Ground state of 23 particles with the Riesz repulsion 1/r² in a hard-walled disc

23 identical classical particles are confined to the disc ρ ≤ 1 in 2 dimensions. Each of the 253 pairs adds v = 1/r², with r the straight-line distance. Enclose the lowest energy E₀ over all configurations.

Bounds, including the cost of any other n, are rounded outwards (lower ones down, upper ones up) after allowing for numerical error, which can move even a round value. Gaps come from the printed bounds.

The tangent in r² at r = 1.45 gives v ≥ 0.95124 − 0.22622r² (rounded outwards). All points lie in a ball of squared radius 1, so Σ_pairs r² ≤ 529, and E₀ ≥ 120. A regular 23-gon at ρ = 1 has the distances 0.272, 0.54, 0.797, 1.039, 1.262, 1.462, 1.634, 1.776, 1.885, 1.958, 1.995. Unrounded, they give v = 13.5, 3.43, 1.58, 0.926, 0.628, 0.468, 0.375, 0.317, 0.282, 0.261, 0.251, so E₀ ≤ 507.

The best of 600 numerical descents (2 mirror lines), with its particles grouped by ρ, and with distances and energies from the unrounded positions:
particles | ρ | azimuths φ (°) | nearest r | Σv within
1 | 0 | – | 0.531 | 0
6 | 0.531 | 23 83 143 203 263 323 | 0.47 to 0.48 | 31.040
16 | 1 | 0 23 45 67 90 113 135 158 180 203 225 247 270 293 315 338 | 0.39 | 170.023
Pairs between rows add 21.284 (1 with 2), 16.000 (1 with 3), 133.640 (2 with 3). The total, verified and rounded up, gives E₀ ≤ 371.99.

Let K(x, x′) = Σ_m K_m(ρ, ρ′) cos m(φ − φ′). If each K_m is a positive semidefinite form in a few functions of ρ, then Σ_ij K, with i = j included, is a sum of squares. Subtracting it and sharing the one-body terms among the pairs gives E₀ ≥ 253 min [v − 2K(x, x′) + W(x) + W(x′)] with W = −K(x, x)/22. With functions adapted to the trial configuration above, a semidefinite program picks K at sampled positions, and the minimum is then bounded rigorously on small cells that cover all positions. Its dual, the relaxed optimum, is a pair distribution that no configuration need have. The table gives its (uncertified) particle count and mean ρ in zones cut midway between the rows above. Gaps are relative to 23a|v′(a)| = 306, with a = 0.388 the median nearest distance.
functions for m = 0, 1, … | relaxed optimum | lower bound | gap | seconds
3 2 1 1 1 | 1.01 at 0.25, 1.16 at 0.45, 20.83 at 1 | 258 | 37% | 4.6
4 3 2 2 2 1 1 | 0.03 at 0.13, 3.1 at 0.36, 19.87 at 1 | 316.7 | 18% | 4.6
6 4 4 3 3 2 2 2 1 1 1 1 | 0.82 at 0.02, 5.51 at 0.51, 16.67 at 1 | 367.47 | 1.5% | 6.4
8 6 6 5 5 4 4 3 3 3 2 2 2 1 1 1 1 | 1 at ≈0, 6 at 0.53, 16 at 1 | 371.75 | 0.078% | 6.6
10 9 8 7 7 7 6 6 5 5 4 4 4 3 3 2 2 2 2 1 1 1 1 1 | 1 at ≈0, 6 at 0.53, 16 at 1 | 371.78 | 0.069% | 7.8

A harmonic costs nothing on a thin ring where its own sum vanishes. On the trial's largest row, the unrounded angles give Σ_ij cos m(φ − φ′) = 0, 2×10⁻⁸, 0, 8×10⁻⁵, 0, 0.01, 0, 0, 0, 0.04, 0, 0.0006, 0, 3×10⁻⁶ for m = 1 to 14. Most of the best kernel's gap of 0.21 is lost in passing from sampled positions to whole cells.

The number n of particles with ρ < 0.25 is 1 in the trial and 1 in the best kernel's relaxed optimum. Once n is fixed, pairs with two, one or no particles there can have separate minima. For n = 1 a new kernel gives 22 × 1.5397922 + 231 × 1.4628337 ≥ 371.79. One more kernel is made for n = 0 and one for n = 2 to 23 together (38 s in all), and each n takes the best bound from any kernel, the earlier ones included:
n | E, at least
0 | 374.07
1 | 371.79
2 | 375.38
3 | 378.92
4 to 23 | 382.28
Every ground state thus has n = 1, and any other n costs at least 2 more. In all, 371.79 ≤ E₀ ≤ 371.99, a gap of 0.065% against the tangent's 82%.